The best order of 4 unequal ions in a linear harmonic trap

4 classical particles move on the x axis: 1 of kind A (charge q = 1, trap energy 0.5x²), 1 of kind B (charge q = 2, trap energy x²), 1 of kind C (charge q = 6, trap energy 3x²) and 1 of kind D (charge q = 9, trap energy 4.5x²). A pair at distance r adds qq′/r. Find the order in the ground state, and enclose its energy E₀.

Bounds, including the cost of other orders, are rounded outwards (lower ones down, upper ones up), and the closest rival's energy down and its slack up. Percentages come from the printed bounds.

Clusters first. Write each trap energy as kx²/2. The k total 18, so Lagrange's identity bounds the trap energy below by Σ_pairs kk′r²/36, and each pair can be minimized alone.
pair | number | energy | best r | minimum
AB | 1 | (1/18)r² + 2/r | 2.621 | 1.1447
AC | 1 | (1/6)r² + 6/r | 2.621 | 3.4341
AD | 1 | (1/4)r² + 9/r | 2.621 | 5.1512
BC | 1 | (1/3)r² + 12/r | 2.621 | 6.8683
BD | 1 | (1/2)r² + 18/r | 2.621 | 10.3024
CD | 1 | (3/2)r² + 54/r | 2.621 | 30.9073
So E₀ ≥ 57.80. The sum of a triple's three such pair energies has the minimum (certified as below) ACB 12.061 (×1), ADB 17.254 (×1), ADC 41.183 (×1), BDC 51.317 (×1). Each pair lies in 2 triples, and dividing the total by 2 gives E₀ ≥ 60.90.

In a fixed order each pair energy is convex in x′ − x, so it lies above its tangent at trial positions, a constant force qq′/r². The particles then decouple. With G the net force on one from the others, minimizing kx²/2 − Gx gives E ≥ E_trial − Σ (kx − G)²/(2k) for that whole order. Take ACDB at −3.08, −1.5, 0.74, 2.7. For each later particle, a row gives the distance, the pair energy and the force on that particle.
A₁ | 1.58, 3.79747, 2.40346 | 3.82, 2.35602, 0.61676 | 5.78, 0.34602, 0.05987
C₂ | 2.24, 24.10714, 10.76212 | 4.2, 2.85714, 0.68027
D₃ | 1.96, 9.18367, 4.68555
particle | G | kx | slack
A₁ | −3.08009 | −3.08 | 4.1×10⁻⁹
C₂ | −9.03893 | −9 | 0.00013
D₃ | 6.69333 | 6.66 | 6.2×10⁻⁵
B₄ | 5.42569 | 5.4 | 0.00016
The rows' pair energies sum to 6.49951 + 26.96428 + 9.18367, and the trap adds 21.24740. The minimum for ACDB is therefore in [63.8945, 63.8949].

trial for ACDB | lower | upper | gap/E₀
equal spacing 1.9 from −3.15, matched to the equilibrium | 59.5 | 65.0 | 8.6%
equilibrium rounded to 0.1 | 63.833 | 63.916 | 0.13%
equilibrium rounded to 0.01 | 63.89451 | 63.89487 | 0.00056%
equilibrium rounded to 0.001 | 63.8947514 | 63.8947540 | 4.1×10⁻⁶%
Measured from the final upper bound, the cluster bounds leave 9.5% and 4.7%.

The closest rival, ADCB, taken at −2.95, −1.07, 1.15, 2.81, has the unbalanced forces −0.014, 0.024, 0.059, −0.009, so it can't go below its energy less its slack, 64.157 − 0.001 = 64.156. Certifying all 12 orders (up to reflection) at their equilibria, in interval arithmetic, took 0.02 s.
rank | order | spacings | E, at least
1 | ACDB | 1.58, 2.24, 1.96 | 63.8947534
2 | ADCB | 1.88, 2.22, 1.66 | 64.157
3 | ABDC | 1.03, 1.80, 2.29 | 64.300
4 | BADC | 0.94, 1.54, 2.28 | 64.504
5 | BDAC | 1.95, 1.45, 1.26 | 64.877
6 | ABCD | 1.01, 1.51, 2.21 | 65.19
7 | ADBC | 1.87, 1.63, 1.43 | 65.34
8 | BACD | 0.91, 1.26, 2.21 | 65.43
9 | BCAD | 1.64, 1.21, 1.44 | 65.64
10 | ACBD | 1.55, 1.40, 1.63 | 65.83
11 | CBAD | 1.38, 0.75, 1.37 | 67.18
12 | CABD | 1.16, 0.74, 1.59 | 67.19
The first equilibrium's energy is at most 63.8947535. So 63.8947534 ≤ E₀ ≤ 63.8947535, and the ground state is ACDB. Any inequivalent order costs at least 0.26 more, about 0.41% of E₀.